Weighted cluster bounds for the attractive Hubbard model on the square lattice with diagonal bonds at n = 1

Spin-½ electrons move on an infinite two-dimensional lattice. The bond vectors, in the lattice basis, are of two types:
  α (sides): (1,0), (0,1), with t = 1
  β (diagonals): (1,1), (1,−1), with t = 0.5
Each site has eight bonds.

  H = −Σ_bonds t T_ij + Σ_sites U d_i,

with T_ij = Σ_σ (c†_iσ c_jσ + h.c.), n_i = n_i↑ + n_i↓ and d_i = n_i↑ n_i↓. Here U = −1. There is n = 1 electron per site, and e is the ground-state energy per site. How well do clusters of 2 to 8 sites, and stars, bound e from below?

Bounds are rounded outwards (lower ones down, upper ones up), and levels are rounded down unless marked “about”. Unless stated otherwise, gaps and percentages come from the printed numbers.

Single bonds. Sharing each site's terms equally among its bonds writes H as a sum of two-site operators h.
  α, 2 per cell: h = −T_12 − 0.125(d_1 + d_2). Its covalent and even ionic singlets form [[0, −2], [−2, −0.125]]. With N = 0 to 4 electrons the lowest levels are 0, −1, −0.0625 − 0.3125√41 ≥ −2.0635, −1.125 and −0.25.
  β, 2 per cell: h = −0.5 T_12 − 0.125(d_1 + d_2). Its covalent and even ionic singlets form [[0, −1], [−1, −0.125]]. The levels are 0, −0.5, −0.0625 − 0.0625√257 ≥ −1.0645, −0.625 and −0.25.
The minima add, so e ≥ 2 × (−2.0635) + 2 × (−1.0645) = −6.2560.

Stars. Give each site its own terms, with μ = −0.5, and half of each of its bonds. Its neighbours then enter through a single orbital 2, with hopping ½√(Σt²).
  Σt² = 4 × 1² + 4 × 0.5², so h = −√1.25 T_12 − d_1 + 0.5 n_1, with lowest levels 0, 0.25 − 0.25√21 ≥ −0.8957, −2, 0.25 − 0.25√21 ≥ −0.8957 and 0 for N = 0 to 4.
So e ≥ −2.0000 − 0.5 = −2.5000.

Upper bounds come from trial states. Uncorrelated sites, filled at random so as to minimize just the on-site terms, have energy −0.5. A Hartree–Fock state with no appreciable local spins and about equal densities on all sites gives e ≤ −1.9702. Separate strips holding 3/4 of the bonds, in matrix-product states of bond dimension 50, give e ≤ −1.7656. A gap is the distance from a lower bound to −1.9702, relative to the energy −0.5 + 1.9702 = 1.4702 gained over the uncorrelated sites.

Anderson's clusters. Averaging a ground state over the lattice's symmetries keeps its energy and gives equivalent terms equal means. So if a cluster operator h has the same total coefficient, for each type of term, as one cell of H − μ Σ n_i, then e − μ = ⟨h⟩, which is at least the lowest level λ of h over all sectors of particle number and Sᶻ. Each bound has its own best μ, and a cluster's means refer to a mixture of the lowest states of h with the right density. The table gives the lower bound on e when each total is shared equally, and when the shares are optimized. Sites are named by position, so 10 is the site at (1,0).
row | sites | shape | bonds | largest sector | equal weights | optimized | gap | seconds
(a) | 00 01 10 | triangle | 2α 1β | 9 | −3.3375 | −3.3375 | 93% | <0.1
(b) | 00 01 10 11 | complete graph | 4α 2β | 36 | −2.3790 | −2.3790 | 28% | <0.1
(c) | 00 01 02 10 11 | five triangles | 5α 3β | 100 | −2.7462 | −2.3589 | 26% | 0.3
(d) | 00 01 02 10 11 12 | eight triangles | 7α 4β | 400 | −2.4614 | −2.3311 | 25% | 0.4
(e) | 01 02 10 11 12 20 21 | ten triangles | 8α 6β | 1225 | −2.5752 | −2.3154 | 23% | 2
(f) | 00 01 02 10 11 12 21 | ten triangles | 8α 6β | 1225 | −2.6196 | −2.3158 | 24% | 2
(g) | 00 01 02 10 11 12 20 21 | 13 triangles | 10α 7β | 4900 | −2.5441 | −2.2972 | 22% | 11
With equal weights (c), (d), (e), (f) and (g) each lose to some smaller cluster. Optimized, (c) with 5 sites beats every equal-weight row.

Number the sites as listed, from 1. Row (c) has bonds α 12 14 23 25 45, β 15 24 35. Its optimized weights, at μ = 1.31, round to
  h = −0.51 T_12 − 0.47 T_14 − 0.04 T_23 − 0.5 T_25 − 0.48 T_45 − 0.47 T_15 − 0.51 T_24 − 0.02 T_35 − 0.2 d_1 − 0.49 d_2 + 0.03 d_3 − 0.21 d_4 − 0.13 d_5 − 0.35 n_1 − 0.22 n_2 − 0.01 n_3 − 0.34 n_4 − 0.39 n_5.
With 0, 1, 2, … electrons the lowest levels are about 0.00, −1.80, −3.659, −3.676, −3.672, −3.674, −3.670, −3.664, −3.660, −3.648, −3.62. The proved minimum gives e ≥ −3.6761 + 1.31 = −2.3661. A separate certificate, not shown, has less rounded coefficients, and its own minimum over all particle numbers gives −2.3589.

Row (d) has bonds α 12 14 23 25 36 45 56, β 15 24 26 35. Its optimized weights, at μ = 1.3, round to
  h = −1.04(T_12 + T_23 + T_45 + T_56)/4 − 0.45(T_14 + T_36)/2 − 0.51 T_25 − (T_15 + T_24 + T_26 + T_35)/4 − 0.33(d_1 + d_3 + d_4 + d_6)/4 − 0.67(d_2 + d_5)/2 − 0.71(n_1 + n_3 + n_4 + n_6)/4 − 0.59(n_2 + n_5)/2.
The levels are about 0.00, −1.35, −2.78, −3.19, −3.624, −3.607, −3.633, −3.614, −3.637, −3.600, −3.626, −3.58, −3.600. The proved minimum gives e ≥ −3.6374 + 1.3 = −2.3374. A separate certificate with less rounded coefficients gives −2.3311.

Row (e) has bonds α 12 14 25 34 36 45 47 67, β 13 15 24 37 46 57. In its certificate, at μ = 1.28, h is the sum over rows of the coefficient times the average of the operators.
operators | equal share | mean at equal shares (uncertified) | optimized coefficient, rounded
T_ij on α bonds, total −2:
  T_12, T_25, T_36, T_67 | 1/2 | 0.94 | −0.89
  T_14, T_34, T_45, T_47 | 1/2 | 0.86 | −1.11
T_ij on β bonds, total −1:
  T_13, T_57 | 1/3 | 1.09 | −0.02
  T_15, T_37 | 1/3 | 0.11 | −0.46
  T_24, T_46 | 1/3 | 0.26 | −0.52
d_i, total −1:
  d_1, d_3, d_5, d_7 | 4/7 | 0.30 | −0.17
  d_2, d_6 | 2/7 | 0.36 | −0.01
  d_4 | 1/7 | 0.11 | −0.82
n_i, total −1.28:
  n_1, n_3, n_5, n_7 | 4/7 | 1.05 | −0.79
  n_2, n_6 | 2/7 | 1.09 | −0.43
  n_4 | 1/7 | 0.62 | −0.06
The levels are about 0.00, −1.09, −2.29, −2.94, −3.597, −3.595, −3.598, −3.592, −3.597, −3.590, −3.590, −3.577, −3.577, −3.560, −3.560. The proved minimum gives e ≥ −3.5983 + 1.28 = −2.3183. A separate certificate with less rounded coefficients gives −2.3154. Equal weights let ⟨T_13⟩ exceed ⟨T_15⟩ by 0.98, and the optimum brings both to about 0.54.

Reweighting (e) gains 0.2598, or 43% of its gap at equal weights. By the unrounded bounds of separate runs, reweighting only T_ij gives 72% of that gain, only n_i gives 14% and only d_i gives 12%. Reweighting all but T_ij gives 16%, all but n_i gives 99% and all but d_i gives 92%.

The gap 0.3452 of (e) splits among the terms of H by the difference of their uncertified means:
term | coefficient per site | mean in the bound | in the best trial state | part of the gap
T_ij on α bonds | −2 | 0.725 | 0.775 | −0.100
T_ij on β bonds | −1 | 0.538 | 0.170 | 0.368
d_i | −1 | 0.327 | 0.250 | 0.077

Result: −2.2972 ≤ e ≤ −1.9702, a gap of 22%. The lower bound comes from row (g), by a separate certificate that is not shown.